Density-matrix bounds for H₃SiNH₂ as the Si–N bond stretches, (6e, 6o)

The model geometry is Cs, with these bond lengths in Å: Si–N 1.73; N–H1, N–H2 1.01; Si–H3, Si–H4 1.49; Si–H5 1.50. Angles: H5–Si–N 116°, H3–Si–N 108°, H1–N–Si 121°. Dihedrals: H5–Si–N–H1 75°, H3–Si–N–H1 −45°, H4–Si–N–H1 −165°. From there Si–N is set to r = 1.5, 1.73, 2.1, 2.5, 2.9, 3.5 and 4.3 Å, the pieces moving rigidly. At each point H is the Coulomb Hamiltonian of 6 electrons in the 6 natural orbitals of a ¹A′ CASSCF/def2-SVP solution, with 10 inner orbitals (8 a′, 2 a″) kept full. This finite model is defined by its integrals in double precision, and its lower bounds say nothing about the continuum.

Orbitals at 1.73 Å (Cs labels; main atomic weights):
1 (a′): σ(Si–N); N 2p 47%, Si 3s 20%, H3/H4 1s 15%
2 (a′): σ(Si–N, Si–H); H3/H4 1s 39%, Si 3p 30%
3 (a″): σ(Si–H3, Si–H4); H3/H4 1s 59%, Si 3p 39%
4 (a′): σ*(Si–N, Si–H); Si 3s 41%, H3/H4 1s 38%
5 (a″): σ*(Si–H3, Si–H4); Si 3p 50%, H3/H4 1s 39%, non-valence 10%
6 (a′): σ*(Si–N); Si 3p 47%, N 2p 11%, non-valence 25%

E(r) is H's lowest singlet eigenvalue, in millihartree (mEh) from −346.173 hartree. The correlation energy will mean its depth below the restricted Hartree–Fock solution of H that is reached from Φ, the closed-shell determinant of these orbitals with most weight in that state. How do the lower bounds hold up along this path, and do MP2 or coupled cluster fall below them?

Energy bounds are rounded outwards (lower ones down, upper ones up), and MP2, CCSD and CCSD(T) energies towards E. The bounds' gaps, and the percentages that follow, come from the printed numbers, and are rounded up where marked ≤.

⟨H⟩ is linear in the one- and two-electron density matrices (the moments), so its minimum under conditions that every state obeys is a lower bound, here certified in interval arithmetic. The minimizing moments are called the optimum. With annihilators a, occupations n = a†a and their total N, ⟨B†B⟩ ≥ 0 for any linear combination B of monomials aa (D), a†a† (Q) or a†a (G). For aaa (T1) or a†aa (T2), the three-electron terms cancel in ⟨B†B + BB†⟩ ≥ 0. The moments are spin-invariant, and obey the sum rules ⟨X(N − 6)⟩ = ⟨XS_z⟩ = 0 for X = 1 or a†a.

Full CI gives the trial state Ψ (¹A′), which is numerically exact, so the gaps below are the lower bounds' own slack.
r | natural occupations | weight of Φ | correlation energy | E ≤
1.5 Å | 1.99 1.98 1.98 0.02 0.02 0.01 | 0.98 | 38.4 | 2.240
1.73 Å | 1.99 1.98 1.98 0.02 0.02 0.01 | 0.97 | 41.3 | −41.704
2.1 Å | 1.98 1.98 1.96 0.04 0.02 0.02 | 0.96 | 49.8 | −3.359
2.5 Å | 1.98 1.98 1.89 0.11 0.02 0.02 | 0.93 | 65.4 | 59.574
2.9 Å | 1.98 1.98 1.62 0.38 0.02 0.02 | 0.79 | 104 | 97.324
3.5 Å | 1.98 1.98 1.18 0.82 0.02 0.02 | 0.58 | 177 | 102.023
4.3 Å | 1.98 1.98 1.05 0.95 0.02 0.02 | 0.51 | 218 | 101.196

Lower bounds, with each gap as a share of the correlation energy:
r | DQ | DQG | DQG+T1 | DQG+T1+T2
1.5 Å | −18.6 (54%) | 1.823 (1.1%) | 2.221 (0.049%) | 2.238 (≤ 0.0053%)
1.73 Å | −66.4 (60%) | −42.675 (2.4%) | −41.778 (0.18%) | −41.707 (0.0073%)
2.1 Å | −36.0 (66%) | −5.172 (3.6%) | −3.523 (0.33%) | −3.366 (0.014%)
2.5 Å | 26.6 (50%) | 57.12 (3.8%) | 59.277 (0.45%) | 59.557 (0.026%)
2.9 Å | 63.7 (32%) | 94.13 (3.1%) | 96.859 (0.45%) | 97.291 (0.032%)
3.5 Å | 65.4 (21%) | 99.18 (1.6%) | 101.634 (0.22%) | 101.989 (0.019%)
4.3 Å | 62.1 (18%) | 98.55 (1.2%) | 100.854 (0.16%) | 101.165 (0.014%)
mean seconds | 0.1 | 0.2 | 0.3 | 1.2

Next is the DQG optimum, uncertified. An eigenvalue is the least value of a condition's mean square over B with coefficients of norm 1 (– if above −10⁻⁵).
r | DQG gap | largest difference from Ψ's occupations | T1 eigenvalue | T2 eigenvalue | gap closed by T1
1.5 Å | 0.417 | 0.0008 | −0.00090 | −0.0014 | 95%
1.73 Å | 0.971 | 0.0012 | −0.0016 | −0.0028 | 92%
2.1 Å | 1.813 | 0.0014 | −0.0026 | −0.0045 | 91%
2.5 Å | 2.454 | 0.0019 | −0.0035 | −0.0060 | 88%
2.9 Å | 3.194 | 0.0031 | −0.0056 | −0.0084 | 85%
3.5 Å | 2.843 | 0.0056 | −0.0060 | −0.0090 | 86%
4.3 Å | 2.646 | 0.0030 | −0.0058 | −0.0085 | 87%

At 1.73 Å, Ψ has the leading weights |222000⟩ 0.974, |211110⟩ 0.0056, |220200⟩ 0.0028 (digits are occupations of that point's natural orbitals, in order). The DQG optimum violates T1, for example on orbitals 1 [σ(Si–N)], 2 [σ(Si–N, Si–H)] and 6 [σ*(Si–N)]. For B = a₆↓a₂↑a₁↑ (braces are anticommutators), {B†, B} = n₁↑n₂↑n₆↓ + (1−n₁↑)(1−n₂↑)(1−n₆↓) = 1 − n₁↑ − n₂↑ − n₆↓ + n₁↑n₂↑ + n₁↑n₆↓ + n₂↑n₆↓ has the mean 0.0004 in Ψ, but −0.0005 in that optimum. Alone, this inequality gives E ≥ −42.663, closing 1.2% of the gap.

That optimum also violates T2, for example on orbitals 1 [σ(Si–N)], 2 [σ(Si–N, Si–H)], 4 [σ*(Si–N, Si–H)] and 6 [σ*(Si–N)]. Take B₁ = a†₄↓a₆↑a₁↓ and B₂ = a†₆↓a₆↑a₂↓.
rounded mean of | Ψ | DQG
{B₁†, B₁} = n₁↓(1−n₄↓)n₆↑ + (1−n₁↓)n₄↓(1−n₆↑) = n₄↓ − n₁↓n₄↓ + n₁↓n₆↑ − n₄↓n₆↑ | 0.00359 | 0.00283
{B₂†, B₂} = n₂↓n₆↑(1−n₆↓) + (1−n₂↓)(1−n₆↑)n₆↓ | 0.00181 | 0.00130
{B₁†, B₂} = −[n₆↑ + (1−n₆↑)]a†₁↓a†₆↓a₄↓a₂↓ = −a†₁↓a†₆↓a₄↓a₂↓ | 0.00206 | 0.00227
In the last column the cross term's size exceeds the Cauchy–Schwarz limit √(0.00283×0.00130) = 0.00192. For B = B₁ − B₂, ⟨B†B + BB†⟩ = 0.00283 + 0.00130 − 2×0.00227 = −0.00041, against 0.00128 in Ψ. Alone, this 2×2 block gives E ≥ −42.667, closing 0.8% of the gap.

At 2.9 Å, where the DQG gap is largest in mEh, Ψ has the leading weights |222000⟩ 0.794, |220200⟩ 0.185, |112011⟩ 0.0061. The DQG optimum violates T1, for example on orbitals 1, 2 [σ(Si–H3, Si–H4)] and 5 [σ*(Si–H3, Si–H4)]. For B = a₅↑a₂↑a₁↑, {B†, B} = n₁↑n₂↑n₅↑ + (1−n₁↑)(1−n₂↑)(1−n₅↑) = 1 − n₁↑ − n₂↑ − n₅↑ + n₁↑n₂↑ + n₁↑n₅↑ + n₂↑n₅↑ has the mean 0.0003 in Ψ, but −0.0014 in that optimum. Alone, this inequality gives E ≥ 94.26, closing 4.1% of the gap.

That optimum also violates T2, for example on orbitals 4 [σ*(Si–N)] and 5, 6 [σ*(Si–H3, Si–H4)]. Take B₁ = a†₅↓a₆↑a₄↑ and B₂ = a†₄↓a₆↑a₄↑.
rounded mean of | Ψ | DQG
{B₁†, B₁} = n₄↑(1−n₅↓)n₆↑ + (1−n₄↑)n₅↓(1−n₆↑) = n₅↓ − n₄↑n₅↓ + n₄↑n₆↑ − n₅↓n₆↑ | 0.0062 | 0.0052
{B₂†, B₂} = n₄↑(1−n₄↓)n₆↑ + (1−n₄↑)n₄↓(1−n₆↑) | 0.0006 | 0.0002
{B₁†, B₂} = −[n₄↑n₆↑ − (1−n₄↑)(1−n₆↑)]a†₄↓a₅↓ = (1 − n₄↑ − n₆↑)a†₄↓a₅↓ | 0.0013 | 0.0033
In the last column the cross term's size exceeds the Cauchy–Schwarz limit √(0.0052×0.0002) = 0.0010. For B = B₁ − 2B₂, ⟨B†B + BB†⟩ = 0.0052 + 4×0.0002 − 4×0.0033 = −0.0072, against 0.0034 in Ψ. Alone, this 2×2 block gives E ≥ 94.19, closing 1.9% of the gap.

At 4.3 Å, Ψ has the leading weights |222000⟩ 0.515, |220200⟩ 0.465, |112011⟩ 0.0039. The DQG optimum violates T1, for example on orbitals 1, 2 [σ(Si–H3, Si–H4)] and 5 [σ*(Si–H3, Si–H4)]. For B = a₅↑a₂↑a₁↑, {B†, B} = n₁↑n₂↑n₅↑ + (1−n₁↑)(1−n₂↑)(1−n₅↑) = 1 − n₁↑ − n₂↑ − n₅↑ + n₁↑n₂↑ + n₁↑n₅↑ + n₂↑n₅↑ has the mean 0.0003 in Ψ, but −0.0017 in that optimum. Alone, this inequality gives E ≥ 98.67, closing 4.5% of the gap.

MP2, CCSD (iterated from the CISD amplitudes) and CCSD(T) are floating-point values for the same H, on the restricted Hartree–Fock solution that Φ relaxes to. A value below a lower bound is marked with the first rung that shows it. Unmarked values lie above E.
r | HOMO–LUMO gap (hartree) | MP2 | CCSD | CCSD(T)
1.5 Å | 1.05 | 15.0 | 2.252 | 2.243
1.73 Å | 1.02 | −27.7 | −41.673 | −41.694
2.1 Å | 0.89 | 14.6 | −3.275 | −3.331
2.5 Å | 0.60 | 86.1 | 59.78 | 59.645
2.9 Å | 0.35 | 147.5 | 98.00 | 97.464
3.5 Å | 0.21 | 184.3 | 103.49 | 101.78 < DQG+T1+T2
4.3 Å | 0.15 | 168.1 | 102.96 | 100.58 < DQG+T1
CCSD(T) is below this H's exact energy at 3.5 Å and 4.3 Å, at 4.3 Å by at least 101.165 − 100.58 = 0.585 mEh (0.27% of the correlation energy).

One point's lower bound and another's upper bound enclose E(4.3 Å) − E(1.73 Å), which the trial energies put at 142.9.
conditions | at least | at most | width over that
DQG | 98.55 − (−41.704) = 140.254 | 101.196 − (−42.675) = 143.871 | 2.5%
DQG+T1 | 100.854 − (−41.704) = 142.558 | 101.196 − (−41.778) = 142.974 | 0.29%
DQG+T1+T2 | 101.165 − (−41.704) = 142.869 | 101.196 − (−41.707) = 142.903 | 0.024%
DQ proves that 1.73 Å is the lowest of these points in this orbital space.